Moment bounds for ions of spin 1 and 3/2 joined by a ligand at 100°

The cluster has seven orbitals and nine electrons, with model parameters in eV:
- ion A: orbitals d₁ and d₂ at ε = −3.4; U = 5, J = 0.8
- ligand L: orbitals x and y at ε = −8; U = 4, J = 0.8
- ion B: orbitals d₁, d₂ and d₃ at ε = −6.8; U = 5, J = 0.8
Each atom has Σ εᵢnᵢ + U Σ nᵢ↑nᵢ↓, plus Kanamori's (U − 5J/2)nᵢnⱼ − 2J Sᵢ·Sⱼ + J(c†ᵢ↑c†ᵢ↓cⱼ↓cⱼ↑ + h.c.) for each pair of its orbitals. The hopping −t Σσ (c†ᵢσ cⱼσ + h.c.) has t = 0.77 for A(d₁)–L(x); t = −0.77 for B(d₁)–L(x); t = 0.64 for A(d₁)–L(y) and B(d₁)–L(y); t = −0.1 for A(d₁)–B(d₁).

E(S) is this finite model's lowest energy with total spin S, measured from −32.8 eV, the rounded minimum without hopping. Do high-degree operators on single atoms or bilinears between atoms give the better lower bound?

Bounds are rounded outwards (lower ones down, upper ones up). Gaps and percentages come from the printed numbers, and those marked ≤ are rounded up.

Writing n(s) for n electrons with spin s, the interacting atoms have these lowest energies at and near their fillings:
- A: 1(1/2) at −3.4; 2(0) at −2.6; 2(1) at −4.2; 3(1/2) at 0.8
- L: 2(0) at −12.8; 2(1) at −14.4; 3(1/2) at −16; 4(0) at −16
- B: 2(0) at −9.4; 2(1) at −11; 3(1/2) at −10.2; 3(3/2) at −12.6; 4(0) at −6; 4(1) at −7.6

Without hopping, a lowest state has 2(1) on A, 4(0) on L and 3(3/2) on B, at −4.2 − 16 − 12.6. With it, numerical eigenvectors give E(1/2) ≤ −0.38494, E(3/2) ≤ −0.38506 and E(5/2) ≤ −0.38525. For certified lower bounds we minimize ⟨H⟩ over symmetric moments that make ⟨X†Y⟩ positive semidefinite for X and Y in one list for the whole cluster, in a state annihilated by Σnᵢ − 9, by the total Sᶻ − S and S⁺, and by operators that lead to an impossible sector. The list always has 1, c, c† and the bilinears within each atom.

One route adds the bilinears between atoms, which gives the D, Q and G conditions. The other makes each interacting atom's density matrix positive, and adds the spin-½ parts of its cubic operators c†cc and quintic ones c†c†ccc, with adjoints, in which just one orbital, a hopping one, appears an odd number of times. For example, with A's orbitals numbered in order, the commutator of c₁↑ with that atom's energy is −3.4c₁↑ + 5n₁↓c₁↑ + 2.6n₂↑c₁↑ + 3.4n₂↓c₁↑ − 0.8S⁻₂c₁↓ + 0.8c†₁↓c₂↓c₂↑. Spin dressing adds Sᶻc↑ + S⁻c↓, with an ion's spin and another atom's hopping electron.

constraints | moments for each S | seconds | E(1/2) ≥ | E(3/2) ≥ | E(5/2) ≥ | gap/|E(3/2)|
atomic density matrices | 211, 211, 211 | 1.0 | −0.505 | −0.4525 | −0.3870 | 18%
those + cubic | 451, 451, 451 | 2.7 | −0.3976 | −0.3949 | −0.38526 | 2.6%
those + cubic + quintic | 1335, 1335, 1335 | 38 | −0.3968 | −0.3942 | −0.38526 | 2.4%
DQG | 359, 359, 359 | 1.4 | −0.38514 | −0.38507 | −0.38526 | ≤0.01%
DQG + atomic density matrices | 409, 409, 409 | 3.2 | −0.38513 | −0.38507 | −0.38526 | ≤0.01%
both routes | 1453, 1453, 1453 | 51 | −0.38510 | −0.38507 | −0.38526 | ≤0.01%
both + spin dressing | 1807, 1807, 1807 | 99 | −0.38499 | −0.38507 | −0.38526 | ≤0.01%

For the quartet, which hopping takes down to −0.385 eV, DQG ends within 0.01 meV, while the atomic route leaves 9.14 meV. These are some uncertified optimal moments for S = 3/2, each rounded on its own, where a hop is Σσ (c†c + h.c.).

mean of | first row | with cubic | DQG | last row | trial state, symmetrized
electrons in A(d₁) | 1.000 | 1.020 | 1.035 | 1.035 | 1.035
electrons in A(d₂) | 1.072 | 1.020 | 1.000 | 1.000 | 1.000
electrons in L(x) | 1.972 | 1.957 | 1.959 | 1.959 | 1.959
electrons in L(y) | 1.954 | 1.969 | 1.971 | 1.971 | 1.971
electrons in B(d₁) | 1.000 | 1.028 | 1.035 | 1.035 | 1.035
electrons in B(d₂) | 1.001 | 1.003 | 1.000 | 1.000 | 1.000
spin squared on A | 1.910 | 1.949 | 1.956 | 1.956 | 1.956
spin squared on B | 3.745 | 3.689 | 3.688 | 3.688 | 3.688
hop A(d₁)–L(x) | 0.180 | 0.285 | 0.278 | 0.278 | 0.278
hop A(d₁)–L(y) | 0.361 | 0.255 | 0.239 | 0.239 | 0.239
hop A(d₁)–B(d₁) | −0.845 | −0.088 | −0.038 | −0.038 | −0.038
hop L(x)–B(d₁) | −0.177 | −0.280 | −0.278 | −0.278 | −0.278
spin product of A and B | −0.976 | −0.967 | −0.971 | −0.971 | −0.971

Scaling every hopping changes the comparison as follows, leaving out S = 5/2 (within 1 meV throughout).

S | factor | E(S) ≤ | with cubic | gap | DQG | gap
1/2 | 0.25 | −0.025202 | −0.02537 | 0.67% | −0.025229 | 0.11%
1/2 | 0.5 | −0.099742 | −0.1010 | 1.3% | −0.099799 | 0.057%
1/2 | 2 | −1.3820 | −1.510 | 9.3% | −1.3852 | 0.23%
1/2 | 4 | −4.7226 | −5.341 | 13% | −4.8079 | 1.8%
3/2 | 0.25 | −0.025131 | −0.02534 | 0.83% | −0.025133 | ≤0.01%
3/2 | 0.5 | −0.099572 | −0.1008 | 1.2% | −0.099574 | ≤0.01%
3/2 | 2 | −1.38611 | −1.4682 | 5.9% | −1.38620 | ≤0.01%
3/2 | 4 | −4.89404 | −5.074 | 3.7% | −4.89485 | 0.017%